Certifying the spin gap of an 11-site piece of the triangular lattice in the Hubbard model

The sites, with one orbital each, lie on a triangular grid:

   1       2
 3   4   5   6   7
       8       9
        10  11

The 15 nearest-neighbour bonds are 3–4–5–6–7, 10–11, 1–3, 1–4, 2–5, 2–6, 4–8, 5–8, 6–9, 7–9, 8–10 and 9–11. The Hamiltonian is H = −t Σ hᵢⱼ + U Σ nᵢ↑nᵢ↓, where hᵢⱼ = Σσ (c†ᵢσ cⱼσ + h.c.) hops along a bond. Here t = 1 and U = 2, so energies are in units of t.

For 10 electrons in this finite lattice model, E(S) is the lowest energy with total spin S. Which spin lies lowest, and by how much?

Bounds are rounded outwards (lower ones down, upper ones up). Gaps and percentages come from the rounded numbers.

The one-electron levels are −3.0287, −2.2410, −1.4142, −1.2667, −0.0938, 0.5239, 1, 1.3377, 1.4142, 1.7686 and 2, so 10 free electrons close a shell below a gap of 0.6177. Site by site, the frontier orbitals are (0.19, 0.55, 0.19, −0.17, 0.01, 0.04, −0.47, −0.41, −0.08, 0.12, 0.42) at −0.0938 and (0.19, 0.20, 0.19, −0.29, −0.29, 0.18, 0.36, 0.06, −0.37, 0.55, −0.34) at 0.5239. The table has the first four of the six possible spins.

S | multiplets | free electrons | E(S) ≤ (Lanczos vector)
0 | 60,984 | −16.09 | −12.125
1 | 98,010 | −15.47 | −11.707
2 | 45,375 | −13.20 | −10.103
3 | 8,470 | −10.45 | −8.112

The trial states suggest Δ = E(1) − E(0) ≈ 0.418, but a positive lower bound on Δ needs a lower bound on E(1) above −12.125. We minimize ⟨H⟩ over moments for which ⟨A†B⟩ is a positive semidefinite matrix, and verify the dual solution in interval arithmetic. The sector enters as ⟨A†Z⟩ = 0 for Z = Σnᵢ − 10 and the total Sᶻ − S and S⁺, which annihilate a multiplet's top state. Moments are averaged over the symmetry (1↔3). Rung 0 draws A and B from 1, cᵢσ, nᵢ, nᵢ↑nᵢ↓, cᵢ↑cᵢ↓ and the spins Sᵢ, and each later rung adds a family, all together with adjoints, spin-rotated images and i ↔ j.

rung | added | moments | seconds | E(0) ≥ | E(1) ≥ | Δ ≥ | Δ ≤
0 | – | 341 and 625 | 0.3 | −16.028 | −15.425 | −3.300 | 4.321
1 | nᵢ↓cᵢ↑ on the 11 sites | 478 and 899 | 0.5 | −12.666 | −12.164 | −0.039 | 0.959
2 | Sᶻᵢcⱼ↑ + S⁻ᵢcⱼ↓ on the 15 bonds | 1212 and 2446 | 6.2 | −12.322 | −11.897 | 0.228 | 0.615

Rung 2 is the first to prove Δ > 0, and the last bracket is 93% as wide as the expected gap. For the other spins, rung 1 without the condition on S⁺ gives E(S) ≥ −10.673 for all S ≥ 2. So the ground state is a singlet, and these bounds put every other spin at least 0.228 higher. The differences of each rung's two lower bounds, 0.502 and 0.425 from rung 1 on, are only estimates. At rung 1, a rotation-invariant mixture with only ⟨S²⟩ ≥ 2 has 478 moments and gives E(1) ≥ −12.666, a loss of 0.502. Keeping Sᶻ = 1 but dropping the condition on S⁺ gives −12.164, with no loss at these digits.

Some uncertified moments at rung 2, beside the symmetry-averaged trial states', are:

moment | S = 0, optimum | S = 0, trial | S = 1, optimum | S = 1, trial
⟨Sᶻ₁⟩ | 0.000 | 0.000 | 0.053 | 0.024
⟨Sᶻ₂⟩ | 0.000 | 0.000 | 0.189 | 0.210
⟨Sᶻ₄⟩ | 0.000 | 0.000 | 0.063 | 0.075
⟨Sᶻ₅⟩ | 0.000 | 0.000 | 0.030 | 0.024
⟨Sᶻ₆⟩ | 0.000 | 0.000 | −0.015 | −0.029
⟨Sᶻ₇⟩ | 0.000 | 0.000 | 0.208 | 0.232
⟨Sᶻ₈⟩ | 0.000 | 0.000 | 0.063 | 0.052
⟨Sᶻ₉⟩ | 0.000 | 0.000 | 0.061 | 0.062
⟨h₁₃⟩ | 1.527 | 1.553 | 1.425 | 1.538
⟨h₁₄⟩ | 0.872 | 0.854 | 0.881 | 0.867
⟨h₂₅⟩ | 1.063 | 1.071 | 0.954 | 0.940
⟨h₂₆⟩ | 1.106 | 1.138 | 1.069 | 1.082
⟨h₄₅⟩ | 0.766 | 0.738 | 0.874 | 0.895
⟨h₄₈⟩ | 1.068 | 1.134 | 0.886 | 0.881
⟨h₅₆⟩ | 0.860 | 0.881 | 0.778 | 0.768
⟨h₅₈⟩ | 0.946 | 0.965 | 0.933 | 0.954
electrons per orbital at −0.0938 | 1.710 | 1.855 | 1.068 | 1.011
electrons per orbital at 0.5239 | 0.273 | 0.119 | 0.884 | 0.983
electrons per orbital at 1.0000 | 0.064 | 0.056 | 0.129 | 0.053
electrons per orbital at 1.3377 | 0.051 | 0.055 | 0.059 | 0.046

For other values of U the first rungs give these lower bounds on Δ.

U | E(0) ≤ | E(1) ≤ | difference | rung 1 | rung 2
−8 | −44.699 | −40.065 | 4.634 | 2.668 | 3.058
−2 | −21.446 | −20.390 | 1.056 | 0.606 | 0.723
1 | −13.933 | −13.437 | 0.496 | 0.362 | 0.436
4 | −9.502 | −9.152 | 0.350 | −0.771 | −0.127
8 | −6.869 | −6.600 | 0.269 | −1.273 | −0.419
16 | −5.065 | −4.894 | 0.171 | −1.274 | −0.457